Two strictly correlated electrons in a dot of 16 squares

In the continuous plane, the density ρ is constant on unit squares, listed with their lowest corners: A (1,0) 0.1, B (2,0) 0.1, C (0,1) 0.1, D (1,1) 0.1, E (2,1) 0.1, F (3,1) 0.1, G (0,2) 0.1, H (1,2) 0.2, J (2,2) 0.2, K (3,2) 0.1, L (1,3) 0.2, M (2,3) 0.2, P (3,3) 0.1, Q (0,4) 0.1, R (1,4) 0.1, Y (2,4) 0.1. Pairs at distance d repel with w = 1/√(d² + 1). V is the least mean repulsion of any plan, a joint distribution of the 2 positions with density ρ.

Bounds on V are rounded outwards (lower ones down, upper ones up), and the constant κ is rounded up. Gaps come from the printed numbers.

With ∫rρ = (4, 5.3) and ∫r²ρ ≈ 26.93, the mean d² of a pair is at most about 2(26.93 − 44.09/2) = 9.77, which would need a fixed centre of mass. As w is falling and convex in d², V ≥ 0.304.

A plan on cell centres becomes a continuous one, with the same distances, when all particles slide together across their cells. This one gives V ≤ 0.351:
probability | cells | d² | repulsion, rounded
0.1 | AM | 10 | 0.302
0.1 | BL | 10 | 0.302
0.1 | CM | 8 | 0.333
0.1 | DY | 10 | 0.302
0.1 | ER | 10 | 0.302
0.1 | FL | 8 | 0.333
0.1 | GJ | 4 | 0.447
0.1 | HK | 4 | 0.447
0.1 | HP | 5 | 0.408
0.1 | JQ | 8 | 0.333

For a lower bound, take any plan and round each coordinate up or down at random, independently and without bias, to a mesh of spacing h. That adds a variance of h²/6 on average, so if w″ ≤ κ the repulsion rises by at most κh²/6 for each pair and axis, or κh²/3 in all. Here w″ peaks at d² = 1.5, and κ = 0.203 suffices. Whatever the plan, each cell's weight goes equally to its corners, giving node occupations m. So for any potential u on the nodes, the rounded plan costs at least the mesh bound, Σmu + min(repulsion − Σu), minimized over all their configurations. For h = 1, with an optimal u rounded:
y = 0, x = 1, 2, 3: m = 0.025, 0.05, 0.025; u = 0, 0.015, 0
y = 1, x = 0, 1, 2, 3, 4: m = 0.025, 0.075, 0.1, 0.075, 0.025; u = 0.032, 0.107, 0.121, 0.107, 0.032
y = 2, x = 0, 1, 2, 3, 4: m = 0.05, 0.125, 0.15, 0.125, 0.05; u = 0.075, 0.182, 0.225, 0.182, 0.075
y = 3, x = 0, 1, 2, 3, 4: m = 0.025, 0.125, 0.2, 0.15, 0.05; u = 0.09, 0.216, 0.291, 0.216, 0.09
y = 4, x = 0, 1, 2, 3, 4: m = 0.025, 0.1, 0.15, 0.1, 0.025; u = 0.075, 0.141, 0.184, 0.141, 0.075
y = 5, x = 0, 1, 2, 3: m = 0.025, 0.05, 0.05, 0.025; u = 0.032, 0.066, 0.081, 0.066
Rounded down, Σmu is 0.3109 and the minimum is 0.0102, with particles at (2, 0) and (2, 3).

Finer meshes, with upper bounds from sliding plans across cells of side h (the best of which stands for V in gap/V), give
h | nodes | mesh bound | κh²/3, rounded up | V ≥ | V ≤ | gap/V | time
1 | 27 | 0.321 | 0.068 | 0.253 | 0.351 | 29% | 0.02 s
1/2 | 85 | 0.3294 | 0.0170 | 0.3124 | 0.3370 | 7.4% | 0.03 s
1/3 | 175 | 0.3313 | 0.0076 | 0.3237 | 0.3342 | 3.2% | 0.05 s
1/4 | 297 | 0.3317 | 0.0043 | 0.3274 | 0.3336 | 1.9% | 0.1 s
1/6 | 637 | 0.33214 | 0.00188 | 0.33026 | 0.33297 | 0.81% | 0.5 s
1/8 | 1105 | 0.33228 | 0.00106 | 0.33122 | 0.33275 | 0.46% | 2 s

Averages over the finest plan (uncertified):
one electron in | its partner's position | distance
A, around (1.5, 0.5) | (2.2, 3.4) | 3.0
B, around (2.5, 0.5) | (1.8, 3.4) | 3.0
C, around (0.5, 1.5) | (2.7, 3.2) | 2.9
D, around (1.5, 1.5) | (2.5, 4.1) | 2.8
E, around (2.5, 1.5) | (1.5, 4.2) | 2.9
F, around (3.5, 1.5) | (1.4, 3.2) | 2.8
G, around (0.5, 2.5) | (3.2, 2.8) | 2.7
H, around (1.5, 2.5) | (3.3, 3.1) | 2.7
J, around (2.5, 2.5) | (0.6, 3.5) | 2.9
K, around (3.5, 2.5) | (0.9, 2.8) | 2.7
L, around (1.5, 3.5) | (2.9, 1.2) | 2.9
M, around (2.5, 3.5) | (1.2, 1.0) | 2.9
P, around (3.5, 3.5) | (1.1, 2.2) | 2.7
Q, around (0.5, 4.5) | (2.5, 2.4) | 2.9
R, around (1.5, 4.5) | (2.3, 1.8) | 2.9
Y, around (2.5, 4.5) | (1.7, 1.9) | 2.8